Spin-1 Ising chain, with J₁, J₂, W, D and h

An infinite chain has spins S = 0 or ±1. The energy is the sum over i of w = J₁Sᵢ₋₁Sᵢ + J₂Sᵢ₋₂Sᵢ + WSᵢ₋₂Sᵢ₋₁Sᵢ + DSᵢ² − hSᵢ. Bound the least energy per site, E₀, over all sequences, for (J₁, J₂, W, D, h) = (1, 2, 1, −1, 3), (3, −1, 2, 2, 8) and (3, 4, 1, 5, 6).

A sequence is a walk v → v′ on 9 states, the last two symbols, and w(x) is the cost of appending x. For any function u, u(v′) − u(v) telescopes, so E₀ ≥ min [w + u(v′) − u(v)] over all steps. Any cycle's mean cost is an upper bound, and the best u reaches the minimum mean cycle.

For (1, 2, 1, −1, 3), no step is cheaper than appending + to −+, so E₀ ≥ 1 − 2 − 1 − 1 − 3 = −6. Let fₖ(v) = min [w + fₖ₋₁(v′)], with f₀ = 0, be the least cost of k steps from v.

v | w(+) | w(0) | w(−) | f₁ | f₂ | f₃ | f₄
++ | 0 | 0 | −2 | −2 | −6 | −12 | −14
+0 | −2 | 0 | 0 | −2 | −5 | −11 | −13
+− | −4 | 0 | 2 | −4 | −10 | −12 | −16
0+ | −3 | 0 | 1 | −3 | −5 | −9 | −15
00 | −4 | 0 | 2 | −4 | −7 | −9 | −13
0− | −5 | 0 | 3 | −5 | −11 | −13 | −17
−+ | −6 | 0 | 4 | −6 | −8 | −12 | −18
−0 | −6 | 0 | 4 | −6 | −9 | −11 | −15
−− | −6 | 0 | 4 | −6 | −12 | −14 | −18

Cutting the walk into free pieces of k steps gives E₀ ≥ min fₖ/k = −6, −6, −14/3, −9/2. Karp's algorithm finds the cycle (++−), which gives E₀ ≤ −4, leaving gaps of 25%, 25%, 8.3%, 6.3%. Gaps are relative to the full range of the energy per site, from the minimum to the maximum mean cycle, 8. Take u = min [fₖ + 4k] over k = 0 to 4. Then no excess Δ = w + u(v′) − u(v) + 4 is negative:

v | u | Δ(+) | Δ(0) | Δ(−)
++ | 0 | 4 | 4 | 0
+0 | 0 | 2 | 4 | 1
+− | −2 | 0 | 4 | 4
0+ | 0 | 1 | 4 | 3
00 | 0 | 0 | 4 | 3
0− | −3 | 0 | 5 | 6
−+ | −2 | 0 | 6 | 8
−0 | −2 | 0 | 6 | 7
−− | −4 | 0 | 6 | 8

Δ vanishes along +− → −+ → ++ → +−, which repeats (++−), so E₀ = (3D − J₁ − J₂ − 3W − h)/3 = −4. No other cycle ties. A cheapest fault, …(++−) +++− (++−)…, pays 4 on ++ → ++. Now vary h ≥ 0 alone. As E₀ is concave, certificates at the crossings and limits (not shown) prove the whole table.

a ground state | E₀ | range
(++−) | (−9 − h)/3 | 0 ≤ h ≤ 9
(+) | 3 − h | h ≥ 9

For (3, −1, 2, 2, 8), no step is cheaper than appending + to +−, so E₀ ≥ −3 − 1 − 2 + 2 − 8 = −12.

v | w(+) | w(0) | w(−) | f₁ | f₂ | f₃ | f₄
++ | −2 | 0 | 6 | −2 | −7 | −10 | −14
+0 | −7 | 0 | 11 | −7 | −10 | −14 | −17
+− | −12 | 0 | 16 | −12 | −16 | −19 | −23
0+ | −3 | 0 | 7 | −3 | −7 | −10 | −14
00 | −6 | 0 | 10 | −6 | −9 | −13 | −16
0− | −9 | 0 | 13 | −9 | −13 | −16 | −20
−+ | −4 | 0 | 8 | −4 | −7 | −11 | −14
−0 | −5 | 0 | 9 | −5 | −8 | −12 | −15
−− | −6 | 0 | 10 | −6 | −10 | −13 | −17

So E₀ ≥ min fₖ/k = −12, −8, −19/3, −23/4. Karp's algorithm finds the cycle (+0), which gives E₀ ≤ −7/2, leaving gaps of 63%, 33%, 21%, 17%. Gaps are relative to the full range, 27/2. Take u = min [fₖ + (7/2)k] over k = 0 to 4. Then no excess Δ = w + u(v′) − u(v) + 7/2 is negative:

v | u | Δ(+) | Δ(0) | Δ(−)
++ | 0 | 3/2 | 0 | 1/2
+0 | −7/2 | 0 | 9/2 | 12
+− | −9 | 0 | 11 | 51/2
0+ | 0 | 1/2 | 0 | 3/2
00 | −5/2 | 0 | 7/2 | 10
0− | −6 | 0 | 8 | 39/2
−+ | −1/2 | 0 | 1/2 | 3
−0 | −3/2 | 0 | 5/2 | 8
−− | −3 | 0 | 5 | 27/2

Δ vanishes along +0 → 0+ → +0, which repeats (+0), so E₀ = (J₂ + D − h)/2 = −7/2. No other cycle ties. A cheapest fault, …(+0) ++0 (+0)…, pays 1/2 on 0+ → ++. Now vary h ≥ 0 alone.

a ground state | E₀ | range
(+−) | −2 | 0 ≤ h ≤ 4
(++−) | (−2 − h)/3 | 4 ≤ h ≤ 7
(+0) | (1 − h)/2 | 7 ≤ h ≤ 9
(++0) | (6 − 2h)/3 | 9 ≤ h ≤ 12
(+) | 6 − h | h ≥ 12

For (3, 4, 1, 5, 6), no step is cheaper than appending + to −−, so E₀ ≥ −3 − 4 + 1 + 5 − 6 = −7.

v | w(+) | w(0) | w(−) | f₁ | f₂ | f₃ | f₄ | f₅
++ | 7 | 0 | 3 | 0 | 0 | −2 | −2 | −2
+0 | 3 | 0 | 7 | 0 | −1 | −1 | −1 | −2
+− | −1 | 0 | 11 | −1 | −5 | −5 | −5 | −6
0+ | 2 | 0 | 8 | 0 | 0 | −1 | −1 | −1
00 | −1 | 0 | 11 | −1 | −1 | −1 | −2 | −2
0− | −4 | 0 | 14 | −4 | −7 | −7 | −7 | −9
−+ | −3 | 0 | 13 | −3 | −3 | −3 | −5 | −5
−0 | −5 | 0 | 15 | −5 | −5 | −5 | −6 | −6
−− | −7 | 0 | 17 | −7 | −10 | −10 | −10 | −12

So E₀ ≥ min fₖ/k = −7, −5, −10/3, −5/2, −12/5. Karp's algorithm finds the cycle (++−), which gives E₀ ≤ −1/3, leaving gaps of 38%, 27%, 17%, 13%, 12%. Gaps are relative to the full range, 52/3. Take u = min [fₖ + (1/3)k] over k = 0 to 5. Then no excess Δ = w + u(v′) − u(v) + 1/3 is negative:

v | u | Δ(+) | Δ(0) | Δ(−)
++ | −1 | 22/3 | 1 | 0
+0 | −1/3 | 11/3 | 0 | 1/3
+− | −13/3 | 0 | 0 | 16/3
0+ | 0 | 4/3 | 0 | 4
00 | −2/3 | 0 | 1/3 | 14/3
0− | −22/3 | 0 | 3 | 34/3
−+ | −11/3 | 0 | 11/3 | 38/3
−0 | −14/3 | 0 | 13/3 | 38/3
−− | −31/3 | 0 | 6 | 52/3

Δ vanishes along +− → −+ → ++ → +−, which repeats (++−), so E₀ = (3D − J₁ − J₂ − 3W − h)/3 = −1/3. The only other such cycle, (+00), shares no state with it, so there is no residual entropy. Now vary h ≥ 0 alone.

a ground state | E₀ | range
(0) | 0 | 0 ≤ h ≤ 4
(++−0+0−) | (4 − h)/7 | 4 ≤ h ≤ 23/4
(++−) | (5 − h)/3 | 23/4 ≤ h ≤ 19/2
(++00) | (13 − 2h)/4 | 19/2 ≤ h ≤ 29/2
(++0) | (17 − 2h)/3 | 29/2 ≤ h ≤ 22
(+) | 13 − h | h ≥ 22